A ladder of bounds on the lowest ¹Σ⁺, ³Σ⁺ and ³Π levels of LiHeH⁴⁺ (line with spacings R and 3R/2, R = 1.25 bohr)

Two electrons move in the continuum around fixed nuclei: Li, H and He lie on a line in that order, with spacings R and 3R/2, where R = 1.25. In atomic units Ĥ = h₁ + h₂ + 1/r₁₂, with h = −∇²/2 − 3/r_Li − 1/r_H − 2/r_He. Energies omit the nuclear repulsion, 3/1.25 + 2/1.875 + 6/3.125 ≈ 5.387. The point group is C∞v, of whose rotations about the z axis only multiples of 45° are used to sort the states. In each of the sectors ¹Σ⁺ (totally symmetric), ³Σ⁺ and ³Π (transforming like x), the levels are E₀ ≤ E₁ ≤ …, with each multiplet counted once. Enclose E₀.

Bounds are rounded outwards (lower ones and ρ down, upper ones up). Percentage gaps come from the printed numbers.

The simplest bound unites the centres. With the hydrogen-like g_A = −∇²/2 − 6/r_A, h = (1/2)g_Li + (1/6)g_H + (1/3)g_He, so dropping the repulsion and filling each g's shells gives at least −36 for singlets (1s²) and −22.5 for triplets (1s 2s). The states of h below −1 are counted by the eigenvalues above 1 of its Birman–Schwinger kernel. Expanding that in 1950 Sturmians, with a bound on the rest, shows that eigenvalue number 23 is at most 0.977, so there are only 22: 8×σ + 5×π + 2×δ. Gaussian orbitals |i⟩ approximate those, and 5×σ + 2×π more allow for correlation. Bounds on their residuals prove h ≥ Σ eᵢ|i⟩⟨i| − 1(1 − P), where P projects on all 31. These are the main ones used below, with their radius about the centre of charge, their mean inverse distance from each kind of centre (which shows where they sit) and their e:

orbital | √⟨r²⟩ | ⟨1/r_Li⟩ | ⟨1/r_H⟩ | ⟨1/r_He⟩ | e
1σ | 1.33 | 2.97 | 0.84 | 0.33 | −5.972
2σ | 1.75 | 0.45 | 0.79 | 1.63 | −3.617
3σ | 1.44 | 0.81 | 1.27 | 0.94 | −3.076
1π | 1.76 | 0.79 | 0.70 | 0.37 | −2.407
4σ | 2.5 | 0.81 | 0.50 | 0.28 | −2.088
2π | 2.3 | 0.47 | 0.52 | 0.57 | −1.809
5σ | 2.6 | 0.50 | 0.58 | 0.50 | −1.641
3π | 3.3 | 0.41 | 0.44 | 0.31 | −1.310
4π | 3.1 | 0.41 | 0.38 | 0.41 | −1.236

¹Σ⁺ has 13·14/2 (σ⊗σ) + 7·8/2 (π⊗π) + 2·3/2 (δ⊗δ) = 122 configurations. ³Σ⁺ has 13·12/2 (σ⊗σ) + 7·6/2 (π⊗π) + 2·1/2 (δ⊗δ) = 100 configurations. ³Π has 13·7 (σ⊗π) + 7·2 (π⊗δ) = 105 configurations. Without repulsion a configuration has its bare energy, the sum of its e. A state with an electron outside P is only known to lie above −5.972 − 1 = −6.972, a ceiling on every bound from these orbitals. Bazley's projection restores part of the repulsion: by Cauchy–Schwarz, 1/r₁₂ is at least the operator that is (Q r₁₂ Q)⁻¹ on a set Q of configurations and 0 elsewhere, so that replacement lowers every level.

Alone in Q, a configuration is lifted by 1/⟨r₁₂⟩, which is less than its true ⟨1/r₁₂⟩, while the others stay at their bare energies. The lowest few are:

sector | configuration | bare | ⟨r₁₂⟩ | bare + 1/⟨r₁₂⟩ | ⟨1/r₁₂⟩
¹Σ⁺ | (1σ)² | −5.972 − 5.972 = −11.944 | 0.7375 | −10.59 | 1.86
¹Σ⁺ | 1σ 2σ | −5.972 − 3.617 = −9.589 | 2.696 | −9.22 | 0.455
¹Σ⁺ | 1σ 3σ | −5.972 − 3.076 = −9.048 | 1.858 | −8.51 | 0.822
¹Σ⁺ | 1σ 4σ | −5.972 − 2.088 = −8.060 | 1.803 | −7.51 | 0.776
³Σ⁺ | 1σ 2σ | −5.972 − 3.617 = −9.589 | 2.721 | −9.22 | 0.419
³Σ⁺ | 1σ 3σ | −5.972 − 3.076 = −9.048 | 1.959 | −8.54 | 0.655
³Σ⁺ | 1σ 4σ | −5.972 − 2.088 = −8.060 | 1.852 | −7.52 | 0.644
³Σ⁺ | 1σ 5σ | −5.972 − 1.641 = −7.613 | 2.729 | −7.25 | 0.479
³Π | 1σ 1π | −5.972 − 2.407 = −8.379 | 1.683 | −7.78 | 0.714
³Π | 1σ 2π | −5.972 − 1.809 = −7.781 | 2.755 | −7.42 | 0.447
³Π | 1σ 3π | −5.972 − 1.310 = −7.282 | 3.048 | −6.95 | 0.409
³Π | 1σ 4π | −5.972 − 1.236 = −7.208 | 3.256 | −6.90 | 0.387

With Q made of all configurations of the lowest orbitals (19 s in all), each sector's first two levels are bounded as follows:

orbitals | size of Q in ¹Σ⁺ | E₀ ≥ | E₁ ≥ | size of Q in ³Σ⁺ | E₀ ≥ | E₁ ≥ | size of Q in ³Π | E₀ ≥ | E₁ ≥
1 | 1 | −10.589 | −9.589 | 0 | −9.589 | −9.048 | 0 | −8.379 | −7.781
2 | 3 | −10.584 | −9.214 | 1 | −9.222 | −9.048 | 0 | −8.379 | −7.781
3 | 6 | −10.562 | −9.203 | 3 | −9.212 | −8.466 | 0 | −8.379 | −7.781
5 | 7 | −10.559 | −9.203 | 3 | −9.212 | −8.466 | 3 | −7.785 | −7.781
8 | 13 | −10.534 | −9.202 | 7 | −9.211 | −8.460 | 8 | −7.780 | −7.381
12 | 25 | −10.522 | −9.200 | 16 | −9.209 | −8.438 | 14 | −7.778 | −7.381
22 | 54 | −10.513 | −9.200 | 39 | −9.208 | −8.434 | 50 | −7.766 | −7.366
26 | 79 | −10.492 | −9.198 | 61 | −9.207 | −8.421 | 72 | −7.761 | −7.365
31 | 122 | −10.383 | −9.195 | 100 | −9.205 | −8.406 | 105 | −7.748 | −7.351

For a normalized ψ of K symmetrized correlated Gaussians, λ = ⟨Ĥ⟩ is an upper bound and r = (Ĥ − λ)ψ is the residual. If λ < ρ ≤ E₁, then (Ĥ − E₀)(Ĥ − ρ) ≥ 0, which gives Temple's E₀ ≥ λ − ‖r‖²/(ρ − λ). Even with half its kinetic energy, h is certified to stay above −12. So with T the electrons' kinetic energy and any s > 0, Ĥ + c ≥ (T + s)/2 for c = 24 + s/2. Dividing the product by Ĥ + c discounts the residual's short wavelengths, and gives the weighted bound E₀ ≥ λ − μ(ρ + c)/(ρ − λ) for a certified μ ≥ 2⟨r|(T + s)⁻¹|r⟩. Both norms are rounded up far enough to cover the rounding of λ.

¹Σ⁺ has ρ = −9.195, s = 5 and c = 26.5:

K | λ | ‖r‖² | μ | Temple's bound | weighted bound | seconds
4 | −10.165 | 23.0 | 0.128 | −33.9 | −12.449 | 0.2
8 | −10.217 | 13.3 | 0.0336 | −23.3 | −10.786 | 0.4
16 | −10.230 | 8.20 | 0.00873 | −18.16 | −10.376 | 0.9
32 | −10.2342 | 3.77 | 0.00125 | −13.87 | −10.2551 | 1.9
64 | −10.23474 | 1.25 | 0.000117 | −11.44 | −10.23669 | 4.7
128 | −10.234785 | 0.509 | 8.00×10⁻⁶ | −10.725 | −10.234919 | 13
256 | −10.2347877 | 0.297 | 1.04×10⁻⁶ | −10.521 | −10.2348051 | 46

In the last row ρ − λ = 1.0397877, so the weighted bound subtracts 1.04×10⁻⁶·17.305/1.0397877 ≤ 0.0000174.

³Σ⁺ has ρ = −8.406, s = 5 and c = 26.5:

K | λ | ‖r‖² | μ | Temple's bound | weighted bound | seconds
4 | −9.044 | 20.8 | 0.202 | −41.7 | −14.773 | 0.2
8 | −9.147 | 15.5 | 0.0751 | −30.1 | −10.981 | 0.4
16 | −9.178 | 9.67 | 0.0191 | −21.8 | −9.626 | 0.8
32 | −9.1868 | 4.13 | 0.00308 | −14.48 | −9.2582 | 1.7
64 | −9.18803 | 1.57 | 0.000335 | −11.20 | −9.19579 | 4.6
128 | −9.188159 | 0.606 | 2.70×10⁻⁵ | −9.963 | −9.188784 | 13
256 | −9.1881688 | 0.323 | 3.01×10⁻⁶ | −9.602 | −9.1882385 | 48

In the last row ρ − λ = 0.7821688, so the weighted bound subtracts 3.01×10⁻⁶·18.094/0.7821688 ≤ 0.0000697.

³Π has ρ = −7.351, s = 5 and c = 26.5 (its Gaussians also reach ³Φ, which Bazley's bound puts above −6.972):

K | λ | ‖r‖² | μ | Temple's bound | weighted bound | seconds
4 | −7.645 | 16.4 | 0.104 | −63.5 | −14.419 | 0.3
8 | −7.698 | 10.5 | 0.0422 | −38.0 | −10.027 | 0.7
16 | −7.722 | 6.14 | 0.0111 | −24.3 | −8.295 | 1.5
32 | −7.727 | 3.17 | 0.00229 | −16.16 | −7.844 | 3.3
64 | −7.7287 | 1.48 | 0.000352 | −11.65 | −7.7466 | 7.7
128 | −7.72886 | 0.516 | 5.76×10⁻⁵ | −9.10 | −7.73178 | 22
256 | −7.728887 | 0.317 | 1.88×10⁻⁵ | −8.568 | −7.729840 | 70

In the last row ρ − λ = 0.377887, so the weighted bound subtracts 1.88×10⁻⁵·19.149/0.377887 ≤ 0.000953.

Here are the lower bounds together. In brackets is each one's gap to the best upper bound, relative to the ionization energy (the ion's ground energy, from a separate trial function, less this level's upper bound: −5.963 + 10.234 = 4.271 for ¹Σ⁺, −5.963 + 9.188 = 3.225 for ³Σ⁺, −5.963 + 7.728 = 1.765 for ³Π).

method | ¹Σ⁺ | ³Σ⁺ | ³Π
united centres | −36 (603%) | −22.5 (413%) | −22.5 (837%)
bare | −11.944 (40%) | −9.589 (12%) | −8.379 (37%)
Bazley, one configuration | −10.589 (8.3%) | −9.222 (1.0%) | −7.785 (3.2%)
Bazley, 31 orbitals | −10.383 (3.5%) | −9.205 (0.52%) | −7.748 (1.1%)
Temple | −10.521 (6.7%) | −9.602 (13%) | −8.568 (48%)
weighted | −10.2348051 (0.00041%) | −9.1882385 (0.0022%) | −7.729840 (0.054%)
E₀ ∈ | [−10.2348051, −10.2347877] | [−9.1882385, −9.1881688] | [−7.729840, −7.728887]

³Σ⁺ − ¹Σ⁺ is in [1.0465492, 1.0466363], and the first row whose bound on ³Σ⁺ proves that order is "bare". ³Π − ¹Σ⁺ is in [2.5049477, 2.5059181], and the first row whose bound on ³Π proves that order is "bare". Adding at least 5.386 for the centres puts ¹Σ⁺ above −4.849, at least 2.373 above separated ground-state Li⁺ + He²⁺ + H⁺ (at most −(3 − 5/16)² ≤ −7.222, by a screened 1s² trial function). Adding at least 5.386 for the centres puts ³Σ⁺ above −3.803, at least 2.697 above separated ground-state Li²⁺ + He⁺ + H⁺ (−9/2 − 2 = −6.5). The lowest triplet is ³Σ⁺, as the same methods give ³Π ≥ −7.729840, ³Δ ≥ −7.044 and at least −6.972 in every other sector. The last trial functions have these means, which are not bounds (Σ runs over the electrons, and equivalent centres are averaged):

state | kinetic energy | r₁₂ | 1/r₁₂ | Σ1/r_Li | Σ1/r_H | Σ1/r_He
¹Σ⁺ | 7.140 | 0.887 | 1.530 | 5.275 | 1.747 | 0.666
³Σ⁺ | 6.326 | 2.96 | 0.364 | 3.346 | 1.484 | 2.177
³Π | 5.352 | 2.14 | 0.562 | 3.549 | 1.484 | 0.756